Is there a complete gap above band 6 of a hexagonal lattice with plane group p6?

An atom in the infinite continuum has H = −∇² + V with

V = 0.8 [cos x + cos y + cos(x − y)] − 0.4 [cos(3x − y) + cos(2x − 3y) + cos(x + 2y)] + 0.4 [cos(3x − 2y) + cos(2x + y) + cos(x − 3y)].

The coordinates are the phases bᵢ·r of the cell's reciprocal basis, so ∇² = ∂x² + ∂x∂y + ∂y², with energies in units of ħ²b₁²/2m. Reciprocal vectors G = (h, j) have integer entries, and |G|² = h² + hj + j². Bound Δ = min E₇(k) − max E₆(k), over the whole Brillouin zone of the primitive cell.

Bounds are rounded outwards (lower ones down, upper ones up), and squared distances are rounded up. Percentages and bounds on Δ come from the printed numbers, unless marked “before rounding” or “by slope”.

Term by term V ≥ −(0.8×3 + 0.4×3 + 0.4×3) = −4.8, and subdividing the cell proves V ≥ v = −2.13. Treated as separate oscillators (uncertified), the wells give Δ ≈ 0.18.

well at (in units of π) | per primitive cell | V | curvatures κ | quanta √(2κ) | lowest level
(0.26, 0.94) | 6 | −2.12 | 4.60, 6.32 | 3.03, 3.56 | 1.18
(2/3, 4/3) | 2 | −1.20 | 0.600, 0.600 | 1.10, 1.10 | −0.10

Symmetry and time reversal leave 1/6 of the zone, a triangle with corners Γ = (0, 0), K′ = (2/3, −1/3) and K = (1/3, 1/3), where |k|² ≤ 1/3. Plane waves up to a cutoff give upper bounds. On the rest H(k) ≥ d(G) = (|G| − |k|max)² − 2.13. If every d exceeds 2.1, subtracting Σ V|G⟩⟨G|V/(d − 2.1) over them (Schur) gives a lower matrix, whose levels below 2.1 are lower bounds at every k. Where a coarse search puts the edges, the two matrices give:

G² up to | waves | least d | E₆ at (3/5, −1/5) | E₇ at Γ
3 | 13 | (√4 − 0.577)² − 2.13 ≈ −0.1 | ≤ 1.603, no lower bound | ≤ 1.801, no lower bound
4 | 19 | (√7 − 0.577)² − 2.13 ≈ 2.15 | [−7.293, 1.227] | [−7.677, 1.795]
13 | 55 | (√16 − 0.577)² − 2.13 ≈ 9.6 | [1.1557, 1.1656] | [1.7555, 1.7589]
27 | 97 | (√28 − 0.577)² − 2.13 ≈ 20.1 | [1.158780, 1.158857] | [1.756884, 1.756926]

With 97 waves, the symmetry points and corners show that Δ ≤ 1.757 − 1.155 = 0.602:

k | levels for V = 0 | lower bands, roughly | E₆ | E₇
Γ | 0, 1 (×6) | −0.54, 0.08, 0.37, 0.37, 0.95 | [0.950, 0.952] | [1.756, 1.757]
M = (1/2, 0) | 1/4 (×2), 3/4 (×2), 7/4 (×4) | −0.42, −0.26, 0.31, 0.64, 1.05 | [1.148, 1.150] | [1.836, 1.838]
K′ | 1/3 (×3), 4/3 (×3), 7/3 (×6) | −0.34, −0.34, 0.27, 0.86, 0.86 | [1.155, 1.156] | [1.990, 1.991]

In between, use that H(k) − |k|² is affine in k. Cut the domain into six cells and freeze the six lowest states of each centre. Their top Ritz value is at least E₆ and convex in k, so the corners prove E₆ ≤ 1.267:

corners | top Ritz value there
Γ, (1/3, −1/6), (1/6, 1/6) | 1.020, 1.134, 1.133
(1/6, 1/6), (1/3, −1/6), (1/3, 1/12) | 1.121, 1.155, 1.161
(1/6, 1/6), (1/3, 1/12), K | 1.155, 1.160, 1.267
(1/3, −1/6), (1/2, 0), (1/3, 1/12) | 1.167, 1.216, 1.156
(1/3, −1/6), K′, (1/2, 0) | 1.212, 1.244, 1.256
(1/3, 1/12), (1/2, 0), K | 1.185, 1.181, 1.237

For E₇, cut the domain afresh, and in each cell add to the lower matrix a large multiple of the projector on the centre's six lowest states. That has rank six, so the least eigenvalue μ is still at most E₇. For any point c, μ − |k − c|² is concave in k, so its least value at the corners bounds the whole cell. With rounded entries this gives E₇ ≥ 1.697:

corners | μ there | c | squared distance to c | least difference
Γ, (1/3, −1/6), (1/6, 1/6) | 1.697, 1.844, 1.816 | Γ | 0, 0.084, 0.084 | 1.697
(1/6, 1/6), (1/3, −1/6), (1/3, 1/12) | 1.860, 1.841, 1.813 | (0.33, 0.01) | 0.026, 0.031, 0.006 | 1.807
(1/6, 1/6), (1/3, 1/12), K | 1.843, 1.823, 1.832 | (0.33, 0.19) | 0.032, 0.012, 0.022 | 1.810
(1/3, −1/6), (1/2, 0), (1/3, 1/12) | 1.822, 1.770, 1.828 | (0.47, −0.03) | 0.057, 0.003, 0.017 | 1.765
(1/3, −1/6), K′, (1/2, 0) | 1.780, 1.891, 1.722 | (0.47, −0.03) | 0.057, 0.072, 0.003 | 1.719
(1/3, 1/12), (1/2, 0), K | 1.796, 1.818, 1.899 | (1/3, 1/12) | 0, 0.021, 0.063 | 1.796

Conversely, E₆ ≥ 1.15900 at (23/64, 13/64), found by the bisection below, and E₇ ≤ 1.756926 at Γ, so Δ ≤ 0.597926. The slack is the distance to that, as a share of its size. Now bisect the worst cell repeatedly, each half keeping its parent's bound if that is better. Here the corner values and distances aren't rounded. For comparison, the last column uses only that √(E + 2.13) has slope at most 1 in k, with at least as many cells.

cells | max E₆ ≤ | min E₇ ≥ | Δ ≥ | slack | time | Δ ≥, by slope
1 + 1 | 1.524 | 1.435 | −0.089 | 115% | 13 ms | −1.750
6 + 6 | 1.267 | 1.697 | 0.430 | 28% | 0.1 s | −0.632
24 + 24 | 1.184 | 1.756 | 0.572 | 4.3% | 0.5 s | −0.029
100 + 24 | 1.1624 | 1.7568 | 0.5944 | 0.59% | 0.9 s | 0.321
400 + 24 | 1.15923 | 1.75688 | 0.59765 | 0.046% | 2.8 s | 0.493
1600 + 24 | 1.15911 | 1.75688 | 0.59777 | 0.026% | 10 s | 0.561

So 0.59777 ≤ Δ ≤ 0.597926, and the gap is complete. Before rounding, the cutoff's uncertainty in the two levels behind the upper bound makes up 92% of this interval. Discarding the cells whose bounds rule them out puts the maximum within 0.15 of (23/64, 13/64) and the minimum within 0.0091 of Γ, up to symmetry, so the gap is indirect. The symmetry points and corners alone overestimate Δ by at least 1.756 − 1.156 − 0.598 = 0.002. The oscillator estimate is about 0.30 times the gap.

The same proof at other depths gives:

V scaled by | max E₆ | min E₇ | Δ
0.25 | [1.678, 1.679] | [1.223, 1.224] | [−0.456, −0.454]
0.5 | [1.520, 1.522] | [1.453, 1.454] | [−0.069, −0.066]
0.75 | [1.346, 1.348] | [1.643, 1.644] | [0.295, 0.298]
1 | [1.15900, 1.15911] | [1.75688, 1.756926] | [0.59777, 0.597926]

The gap opens between 0.5 and 0.75 times this depth.